The mixture A₅B₅ in a one-dimensional trap, with contact forces

Five bosons A of mass 1 and five bosons B of mass 4 move in ℝ, each with p²/2m + ½mx² (ħ = ω = 1). A pair at distance r has V = 0.5δ(r) for AA, V = 0.5δ(r) for AB and V = 0.25δ(r) for BB. E is the ground-state energy.

Bounds, including those on the pairs' levels, are rounded outwards (lower ones down, upper ones up). The gap and its percentage come from the printed numbers.

The total mass is 5 + 20 = 25. Post's identity makes H − 1/2 a sum of pair terms ½wp² + ½kr² + V, with k = mm′/25 and w = (m + m′)²/(25mm′). For gδ(r) the lowest level is η√(wk), where 2Γ(¾ − η/2)/Γ(¼ − η/2) = −γ and γ = g/(w³k)^¼.
pair | number | k | w | √(wk) | γ | η | level ≥
AA | 10 | 1/25 | 4/25 | 0.08000 | 4.419 | 1.2731 | 0.1018
AB | 25 | 4/25 | 1/4 | 0.2000 | 2.2361 | 1.1141 | 0.2228
BB | 10 | 16/25 | 4/25 | 0.3200 | 1.10485 | 0.9193 | 0.2941
So E ≥ 0.5 + 10 × 0.1018 + 25 × 0.2228 + 10 × 0.2941 = 10.0290.

The internal kinetic energy of A₅ and B₅ can be reshared, since any normalized mix of pᵢ − P/N, pⱼ − P′/N′ and two species' relative momentum is conjugate to r, with P and P′ their total momenta. A share s from N bosons of total mass M gives like pairs w = 4s/M, and n unlike pairs √w = Σ√(s(N − 1)²/Mn) + √((M + M′)²/25MM′n). A gives 0.28 (was 1/5) to AA and 0.72 (was 4/5) to AB; B gives 0.31 (was 1/5) to AB and 0.69 (was 4/5) to BB (20 ms to optimize).
pair | w, rounded down | √(wk) | γ | η | level ≥
AA | 0.28 × 4/5 ≥ 0.22400 | 0.09466 | 3.434 | 1.2203 | 0.1155
AB | [√(0.72 × 16/125) + √(0.31 × 4/125) + √(1/100)]² ≥ 0.25318 | 0.2013 | 2.215 | 1.1115 | 0.2237
BB | 0.69 × 1/5 ≥ 0.13800 | 0.2972 | 1.2345 | 0.9496 | 0.2822
Now E ≥ 0.5 + 10 × 0.1155 + 25 × 0.2237 + 10 × 0.2822 = 10.0695.

From above take exp(−½Σar²), with a = −0.0021 for AA, 0.082 for AB and 0.41 for BB. A pair has ⟨r²⟩ = (1/2)R and ⟨δ⟩ = 1/√(πR), where R is its resistance in a network of conductances a. Modes within A have stiffness −5 × 0.0021 + 5 × 0.082 = 0.3995 and within B have stiffness 5 × 0.082 + 5 × 0.41 = 2.46. Energies are rounded up.
pair | R | (1/4)a(1/m + 1/m′) | (1/4)kR | ⟨V⟩ | all such pairs
AA | 2/0.3995 ≈ 5.006 | −0.0010 | 0.0501 | 0.1261 | 1.7520
AB | (4/5)/0.3995 + (4/5)/2.46 + 1/2.050 ≈ 2.816 | 0.0257 | 0.1127 | 0.1682 | 7.6650
BB | 2/2.46 ≈ 0.8130 | 0.0513 | 0.1301 | 0.1565 | 3.3790
With the centre of mass, E ≤ 13.2960.

So 10.0695 ≤ E ≤ 13.2960. The gap 3.2265 is 46% of the trial state's Σ|⟨V⟩| = 7.03, and resharing gained little. Gaussians of the unrounded widths overshoot the reshared levels by totals of 0.7189 for AA, 1.9920 for AB and 0.4683 for BB, leaving 0.0473 for the trial state's extra kinetic energy and rounding.

Changing only AB gives:
V for AB | A's share to AB | Post | reshared | upper
−0.5δ(r) | 0.956 | −7.806 | −4.973 | 2.075
0.25δ(r) | 0.64 | 9.071 | 9.138 | 11.083
δ(r) | 0.79 | 10.834 | 10.926 | 17.150